Local energies of the spin-(1, 3/2) XY chain

Each cell n ∈ ℤ has spins aₙ and bₙ of lengths 1 and 3/2 (ħ = 1), and

H = Σₙ [aˣₙbˣₙ + bˣₙaˣₙ₊₁ + 0.75 (aʸₙbʸₙ + bʸₙaʸₙ₊₁)].

Bound the ground-state energy per cell, e, by Barta's inequality with Jastrow functions.

Bounds are rounded outwards (lower ones down, upper ones and ⟨H⟩ up), but a fraction's decimal after ≈ is rounded to the nearest. Gaps come from the printed bounds.

Turning every aₙ by π about z leaves no positive off-diagonal element. The ground state is then nonnegative, so for any ψ > 0, e is an average of the local energy Hψ/ψ per cell over configurations, and at least its minimum. For spins of length s and z component m, put ψ = φ Π √binomial(2s, s + m). A step from m to m ± 1 then contributes s ∓ m in place of a square root. A pattern lists the sites in the order a₁, b₁, a₂, … and repeats. In patterns, +, 0 and − are m = 1, 0 and −1. Single and double arrows are m = ±½ and ±3/2.

For φ = 1 the local energy is −0.75 on +⇑, −2.25 on +↑, −3.75 on +↓, −5.25 on +⇓ and −3 on 0⇑, and a search of all patterns finds nothing lower than −5.25.

For φ = Πₙ u^((aᶻₙ)²) v^((bᶻₙ)²), lowering aᶻₙ and lowering bᶻₙ multiplies φ by u^(−2aᶻₙ + 1) v^(−2bᶻₙ + 1); lowering aᶻₙ and raising bᶻₙ, by u^(−2aᶻₙ + 1) v^(2bᶻₙ + 1); lowering bᶻₙ and lowering aᶻₙ₊₁, by u^(−2aᶻₙ₊₁ + 1) v^(−2bᶻₙ + 1); lowering bᶻₙ and raising aᶻₙ₊₁, by u^(2aᶻₙ₊₁ + 1) v^(−2bᶻₙ + 1) (with the values before the move).

pattern | local energy | at u = 10/9, v = 8/7
+⇑ | −0.75u⁻¹v⁻² | −0.5168
+↑ | −0.5u⁻¹ − 1.75u⁻¹v² | −2.5071
+↓ | −3.5u⁻¹ − 0.25u⁻¹v² | −3.4439
+⇓ | −5.25u⁻¹v⁻² | −3.6176
0↑ | −2u − uv² | −3.6735

Each piece of the local energy depends on at most two consecutive spins, so a configuration is a path through overlapping words, and the lowest is a cycle. The table shows a few, including the lowest from a search of them all, the pattern 0↑, so e ≥ −180/49 ≈ −3.6735.

For φ = Πₙ u^(2 (aᶻₙbᶻₙ + bᶻₙaᶻₙ₊₁)), lowering aᶻₙ and lowering bᶻₙ multiplies φ by u^(−2bᶻₙ₋₁ − 2aᶻₙ − 2bᶻₙ − 2aᶻₙ₊₁ + 2); lowering aᶻₙ and raising bᶻₙ, by u^(−2bᶻₙ₋₁ + 2aᶻₙ − 2bᶻₙ + 2aᶻₙ₊₁ − 2); lowering bᶻₙ and lowering aᶻₙ₊₁, by u^(−2aᶻₙ − 2bᶻₙ − 2aᶻₙ₊₁ − 2bᶻₙ₊₁ + 2); lowering bᶻₙ and raising aᶻₙ₊₁, by u^(−2aᶻₙ + 2bᶻₙ − 2aᶻₙ₊₁ + 2bᶻₙ₊₁ − 2).

pattern | local energy | at u = 15/16
+⇑ | −0.75u⁻⁸ | −1.2569
+↑ | −1.75 − 0.5u⁻⁴ | −2.3973
+↓ | −0.25 − 3.5u⁴ | −2.9537
+⇓ | −5.25u⁸ | −3.1328
+↑−↓ | −2.625u⁻² − 0.375u² | −3.3163
+↑−↑+⇓ | −1.75 − 2u⁴ | −3.2950
+↑−↑+⇓0⇑−↓+↓−⇑0⇓ | −1.96875 − 1.3125u² − 0.28125u⁴ | −3.3396

With words of four spins, the search finds no cycle below the pattern +↑−↑+⇓0⇑−↓+↓−⇑0⇓, so e ≥ −3.3396.

A matrix-product state of bond dimension 32 gives e ≤ −3.121. Each row below optimizes one factor for every product of z components of its type and of even degree. Distances count places in the order above. The factors printed above were simplified, so a row of the same type can do better. A gap is the distance to −3.121 as a fraction of |e| ≈ 3.121.

products | factors | e ≥ | gap | some lowest patterns | ⟨H⟩ in ψ | time
one site | 2 | −3.597 | 15% | +↓, 0↑, −⇑ | −2.910 | 0.02 s
pairs, distance ≤ 1 | 4 | −3.317 | 6.3% | +↑−↓, +↓−↑, 0↑0↓ | −3.083 | 0.03 s
pairs, distance ≤ 2 | 6 | −3.231 | 3.5% | +↑−↓, +↓+⇓, +↓−↑ | −3.109 | 0.06 s
pairs, distance ≤ 3 | 8 | −3.195 | 2.4% | 0↑0↓, +↑0⇓−↑, +↑−⇓0↑ | not computed | 0.4 s
degree ≤ 4, distance ≤ 1 | 8 | −3.306 | 5.9% | +⇑−⇓, +↑−↓, +↓−↑ | −3.085 | 0.06 s
degree ≤ 4, distance ≤ 2 | 20 | −3.212 | 2.9% | +⇑−⇓, +↑−↓, +↓0↓ | −3.1133 | 0.6 s

So local energies and that state give −3.195 ≤ e ≤ −3.121. The lower bound comes from the optimized factors of the row “pairs, distance ≤ 3”, by a separate certificate that is not printed. For comparison, locally translation-invariant density matrices on four spins give e ≥ −3.140 (0.1 s), a gap of 0.019, which is 3.9 times narrower than the 0.074 of local energies. Altogether, with those density matrices, −3.140 ≤ e ≤ −3.121.